SU(3) electrons at fillings 1/5, 2/3 and 11/10 of the n = 1 Landau level, in an inversion layer

Electrons with three degenerate flavours on the infinite plane are confined to the n = 1 Landau level, with ν particles per flux quantum. Lengths are in magnetic lengths ℓ, and energies in e²/ℓ. The Coulomb law is averaged over a frozen Fang–Howard profile of density ∝ z² exp(−z/0.3). The pair potential v(r) has the transform v̂(k) = (2π/k)(8 + 2.7k + 0.27k²)/(8(1 + 0.3k)³). The level's form factor is F = 1 − (1/2)x, with x = k². We bound ε, the least interaction energy per particle less the uniform mean field, over all flavour states, in this projected model.

Bounds are rounded outwards: lower ones and their terms down, and upper ones (the trial states' energies) up. Gaps and percentages come from the printed numbers.

The guiding centres Rⱼ have a structure factor s = ⟨|Σⱼ exp(ik·Rⱼ)|²⟩/N ≥ 0, averaged over angles and without the mean density's peak. Write x = k² and [f] = ∫s f exp(−x/2) dx. A particle has on average aₘ = 2ν − 2(−1)ᵐ + [Lₘ] ≥ 0 partners of relative angular momentum m, with Laguerre's Lₘ(x). Swapping a pair's flavours gives −(−1)ᵐ, so the SU(3) generators' structure factor, also nonnegative, has moments [Lₘ]′ = 16/3 − (4/3)aₘ for even m and −16/3 + (2/3)aₘ for odd m. With U = (1 − (1/2)x)² v̂/(4π), ε = ε₀ + [U]/2, where ε₀ = −½∫U exp(−x/2) dx = −0.32514, rounded down. Since s ≥ 0, any W ≤ U has [W] ≤ [U], and any Y ≥ 0 has [Y] ≥ 0. A certificate is a W whose moment the constraints bound from below. Interval arithmetic proves each inequality for all x > 0.

ν = 1/5.
W = (3637/30000)L₀ + (779/15000)L₁ + (259/3750)L₂ + (79/3000)L₃ + (269/30000)L₄ + (79/30000)L₅ = 1681/6000 − 0.3181x + 0.2282x²/2 − (166/1875)x³/6 + (83/3750)x⁴/24 − (79/30000)x⁵/120 ≤ U
Y = 0.0002L₀ − 0.0001L₁ + 0.0001L₂ − 0.0001L₃ + 0.0001L₄ − 0.0001L₅ = 0.0001 + 0.0003x − 0.0006x²/2 + 0.0007x³/6 − 0.0004x⁴/24 + 0.0001x⁵/120 ≥ 0

x | 0.5 | 1 | 1.5 | 2.5 | 4 | 5.7 | 9.5 | 13.8
U | 0.2804 | 0.0780 | 0.0146 | 0.0100 | 0.1105 | 0.2833 | 0.7554 | 1.348
W | 0.1479 | 0.0623 | 0.0144 | 0.0014 | 0.1026 | 0.2829 | 0.7182 | 1.305
Y | 0.0002 | 0.0002 | 0.0002 | 0.0002 | 0.0006 | 0.0011 | 0.0046 | 0.0663

So [W] − [Y]′ = 0.233 − (1681/3000)ν + 0.1215a₀ + 0.052a₁ + 0.0692a₂ + 0.0264a₃ + 0.0091a₄ + 0.0027a₅, and ε ≥ −0.32514 + 0.06046 = −0.26468.

ν = 2/3.
W = (239/7500)L₀ + 0.0307L₂ + 0.0042L₃ = 2003/30000 − 0.074x + 0.0433x²/2 − 0.0042x³/6 ≤ U
Y = 0.0001L₀ ≥ 0

x | 0.5 | 1 | 2.1 | 4 | 7 | 12.7
U | 0.2804 | 0.0780 | 0.0005 | 0.1105 | 0.4358 | 1.193
W | 0.0351 | 0.0137 | 0.0004 | 0.0724 | 0.3695 | 1.185
Y | 0.0001 | 0.0001 | 0.0001 | 0.0001 | 0.0001 | 0.0001

So [W] − [Y]′ = 0.1162 − (2003/15000)ν + 0.032a₀ + 0.0307a₂ + 0.0042a₃, and ε ≥ −0.32514 + 0.01358 = −0.31156.

ν = 11/10. No short certificate was found that gains much.

Upper bounds come from Hartree–Fock states with full flavours and one partly filled. Uniform occupation f of a flavour gives its particles fε₀.

State | ν = 1/5 | ν = 2/3 | ν = 11/10
uniform occupation | −0.0650 | −0.2167 | −0.2985
stripes | −0.2131 (period 5.5) | −0.2842 (period 5.1) | −0.3109 (period 7)
triangular Wigner crystal | −0.2436 | −0.2901 (of holes) | −0.3140
triangular crystal of 2-particle bubbles | −0.2015 | −0.2884 (of holes) | −0.3059
triangular crystal of 3-particle bubbles | – | −0.2757 (of holes) | –

Optimized lower bounds follow, first from the pair constraints up to a given m, and last with one group of them left out.

Constraints | ν = 1/5 | ν = 2/3 | ν = 11/10 | Time
s ≥ 0 alone | −0.3252 | −0.3252 | −0.3252 | –
m ≤ 1 | −0.3252 | −0.3252 | −0.3252 | 0.05 s
m ≤ 3 | −0.2716 | −0.3112 | −0.3252 | 0.07 s
m ≤ 5 | −0.2625 | −0.3112 | −0.3252 | 0.09 s
m ≤ 7 | −0.2610 | −0.3111 | −0.3252 | 0.1 s
m ≤ 11 | −0.2610 | −0.3111 | −0.3252 | 0.2 s
m ≤ 15 | −0.2609 | −0.3111 | −0.3252 | 0.2 s
m ≤ 19 | −0.2608 | −0.3111 | −0.3252 | 0.3 s
m ≤ 18 without aₘ ≥ 0 | −0.3252 | −0.3252 | −0.3252 | –
m ≤ 19 without the flavour channel | −0.2608 | −0.3111 | −0.3252 | –

With gaps relative to the best trial energy:
At ν = 1/5, −0.2608 ≤ ε ≤ −0.2436 (7.1%); at maximal polarization, the pair constraints of the one partly filled flavour give ε ≥ −0.2606.
At ν = 2/3, −0.3111 ≤ ε ≤ −0.2901 (7.2%); at maximal polarization, the pair constraints of the one partly filled flavour give ε ≥ −0.3049.
At ν = 11/10, −0.3252 ≤ ε ≤ −0.3140 (3.6%); at maximal polarization, the pair constraints of the one partly filled flavour give ε ≥ −0.3145.

The first amplitudes at the relaxations' optima are uncertified, and 0 means under 0.0005. They're left out for ν = 11/10.

m | 0 | 1 | 2 | 3 | 4 | 5 | 6 | 7
pseudopotential Vₘ | 0.504 | 0.387 | 0.369 | 0.297 | 0.255 | 0.227 | 0.207 | 0.191
ν = 1/5: aₘ with pair constraints | 0 | 0 | 0 | 0 | 0 | 0 | 0 | 0
in the best trial state | 0 | 0.01 | 0 | 0.17 | 0 | 0.71 | 0 | 1.38
ν = 2/3: aₘ with pair constraints | 0 | 2.37 | 0 | 0 | 3.40 | 2.43 | 0 | 0
in the best trial state | 0 | 2.14 | 0 | 2.70 | 0 | 3.04 | 0 | 2.76